Blume–Capel model on the Cairo pentagonal lattice, with J₁, J₂, J₃ and D

The infinite Cairo pentagonal lattice has sites (0,0), (4,4) of type A and (1,−3), (−3,−1), (3,1), (−1,3) of type B, repeated with periods (8,0) and (0,8), with metric R² = x² + y². Each site has a spin S = 0 or ±1, and H = Σ J SᵢSⱼ + Σ D Sᵢ², counting each pair once, with couplings labelled by symmetry class.

class | R² | example | pairs per site
1 | 8 | (5,−1) to (3,1), B–B | 1/3
2 | 10 | (0,0) to (3,1), A–B | 4/3
3 | 20 | (3,1) to (−1,3), B–B | 4/3

Bound the ground-state energy per site, E₀, for (J₁, J₂, J₃, D) = (4, −1, 1, 1), (3, 2, 1, 1), (−4, 1, 1, 1) and (3, 3, 2, −1).

With spatial averages Q = ⟨S²⟩ and C = ⟨SᵢSⱼ⟩, the energy per site is E = (1/3)J₁C₁ + (4/3)J₂C₂ + (4/3)J₃C₃ + (1/3)DQ_A + (2/3)DQ_B. An inequality that holds in every state of a small cluster can be averaged over all the cluster's symmetry images. That makes it a linear constraint on these moments in any configuration, periodic or not. Below, a, b, c, … are the values on a cluster's sites, in order, and brackets give the classes of their pairs. Each step adds a constraint that the last optimum violates, and minimizes E again. The steps were picked from a wider search, with the final certificate known.

For (4, −1, 1, 1), E = (1/3)Q_A + (2/3)Q_B + (4/3)C₁ − (4/3)C₂ + (4/3)C₃. Term by term, E ≥ −4 at the moments (Q_A, Q_B, C₁, C₂, C₃) = (0, 0, −1, 1, −1).
On the pair a (3,1), b (−1,3) [types BB; in class 3], b² + ab ≥ 0 in all 3² states, so L₁ = Q_B + C₃ ≥ 0. It was −1 at the last optimum; now linear programming gives E ≥ −10/3 at (0, 1, −1, 1, −1).
On (0,0), (3,1) [types AB; in class 2], a² − ab ≥ 0 in all 3² states, so L₂ = Q_A − C₂ ≥ 0. It was −1; now E ≥ −3 at (1, 1, −1, 1, −1).
On the triangle a (3,1), b (−1,3), c (1,5) [types BBB; bc in class 1; ab, ac in 3], b² + c² + ab + ac + 2bc ≥ 0 in all 3³ states, so L₃ = Q_B + C₁ + C₃ ≥ 0. It was −1; now E ≥ −5/3 at (1, 1, −1, 1, 0).
On (0,0), (3,1), (−1,3) [types ABB; ab, ac in 2; bc in 3], −ab − ac + bc ≥ −1 in all 3³ states, so L₄ = 1 − 2C₂ + C₃ ≥ 0. It was −1; now E ≥ −7/6 at (1/2, 1, −1, 1/2, 0).
The certificate is E + 7/6 = (1/3)L₂ + (5/6)L₃ + (1/2)L₄ + (1/6)(1 − Q_B) + (1/2)(1 + C₁), in which no term is negative. From above, a search of periodic cells suggests S = 0 at (0,0), (0,8); S = −1 at (−3,−1), (3,1), (7,3), (4,4), (1,5); otherwise S = +1, with periods (8,8), (8,−8) (12-site cell). Per cell SᵢSⱼ sums to −4 over 4, 8 over 16 and 0 over 16 pairs, which matches the optimum, so E₀ = −7/6.
Relative to the ordering energy (a uniformly random configuration’s energy minus this one’s), 2/3 + 7/6 = 11/6, the gap went 155%, 118%, 100%, 27%, 0, and dropping one constraint reopens it to 9.1% (L₂), 45% (L₃) or 27% (L₄). For general couplings the multipliers are D/3 on L₂, (4J₂ + 8J₃ + D)/6 on L₃, (−4J₂ − D)/6 on L₄, (4J₂ + 8J₃ − 3D)/6 on (1 − Q_B) and (2J₁ − 4J₂ − 8J₃ − D)/6 on (1 + C₁). Varying J₃ alone, the proof holds for 7/8 ≤ J₃ ≤ 11/8.

For (3, 2, 1, 1), E = (1/3)Q_A + (2/3)Q_B + C₁ + (8/3)C₂ + (4/3)C₃. With L₁ to L₄, E ≥ −10/3 at (0, 1, 0, −1, −1).
On the sites of L₂, a² + ab ≥ 0 in all 3² states, so L₅ = Q_A + C₂ ≥ 0. It was −1; now E ≥ −3 at (1, 1, 0, −1, −1).
On the sites of L₄, ab + ac + bc ≥ −1 in all 3³ states, so L₆ = 1 + 2C₂ + C₃ ≥ 0. It was −2; now E ≥ −2 at (1, 0, −1, −1, 1).
On (5,−1), (3,1) [types BB; in class 1], a² + b² + 2ab ≥ 0 in all 3² states, so L₇ = Q_B + C₁ ≥ 0. It was −1; now E ≥ −3/2 at (1/2, 1, −1, −1/2, 0).
The certificate is E + 3/2 = (1/6)L₃ + (1/3)L₅ + (7/6)L₆ + (1/2)L₇ + (1/3)(1 + C₁). Take S = 0 at (0,0), (0,8); S = −1 at (1,−3), (5,−1), (−5,1), (−1,3), (4,4); otherwise S = +1, with periods (8,8), (8,−8) (12-site cell). Per cell SᵢSⱼ sums to −4 over 4, −8 over 16 and 0 over 16 pairs, which matches the optimum, so E₀ = −3/2.
Relative to the ordering energy, 2/3 + 3/2 = 13/6, the gap went 85%, 69%, 23%, 0, and dropping one constraint reopens it to 7.7% (L₃), 7.7% (L₅), 69% (L₆) or 23% (L₇). The simpler choice of S = −1 where x ≡ 3, 5 mod 8; S = +1 for 1, 7; otherwise S = 0 (6-site cell) has moments (0, 1, 1, 0, −1), so the certificate's nonzero terms are L₃ = 1, L₇ = 2 and 1 + C₁ = 2, and it lies (1/6)·1 + (1/2)·2 + (1/3)·2 = 11/6 above the lower bound.

For (−4, 1, 1, 1), E = (1/3)Q_A + (2/3)Q_B − (4/3)C₁ + (4/3)C₂ + (4/3)C₃. With L₁ to L₇, E ≥ −2 at (0, 1, 1, 0, −1).
The certificate is E + 2 = (2/3)L₁ + (2/3)L₆ + (1/3)Q_A + (4/3)(1 − C₁). Take S = −1 where x ≡ 3, 5 mod 8; S = +1 for 1, 7; otherwise S = 0 (6-site cell). Per cell SᵢSⱼ sums to 2 over 2, 0 over 8 and −8 over 8 pairs, which matches the optimum, so E₀ = −2.
Relative to the ordering energy, 2/3 + 2 = 8/3, dropping one constraint reopens the gap to 25% (L₁) or 38% (L₆). For general couplings the multipliers are 2D/3 on L₁, (4J₂ − 8J₃ + 4D)/3 on L₅, (4J₃ − 2D)/3 on L₆, (8J₃ − 4J₂ − 3D)/3 on Q_A and −J₁/3 on (1 − C₁). Varying D alone, the proof holds for 1 ≤ D ≤ 4/3.

For (3, 3, 2, −1), E = −(1/3)Q_A − (2/3)Q_B + C₁ + 4C₂ + (8/3)C₃. With L₁ to L₇, E ≥ −4 at (1, 1, −1, −1/2, 0).
The certificate is E + 4 = (2/3)L₃ + 2L₆ + (1/3)(1 − Q_A) + (4/3)(1 − Q_B) + (1/3)(1 + C₁). Take S = −1 where x + 3y ≡ 0, 2, 14 mod 16; otherwise S = +1 (12-site cell). Per cell SᵢSⱼ sums to −4 over 4, −8 over 16 and 0 over 16 pairs, which matches the optimum, so E₀ = −4.
Relative to the ordering energy, −2/3 + 4 = 10/3, dropping one constraint reopens the gap to 20% (L₃) or 110% (L₆). In this structure (4,12) and (4,4) and their periodic copies can each change at no cost, and no two share a term, so the residual entropy is at least (1/6) ln 2 per site.

The searches whose results were kept took 0.04 s, with candidate clusters and inequalities already listed.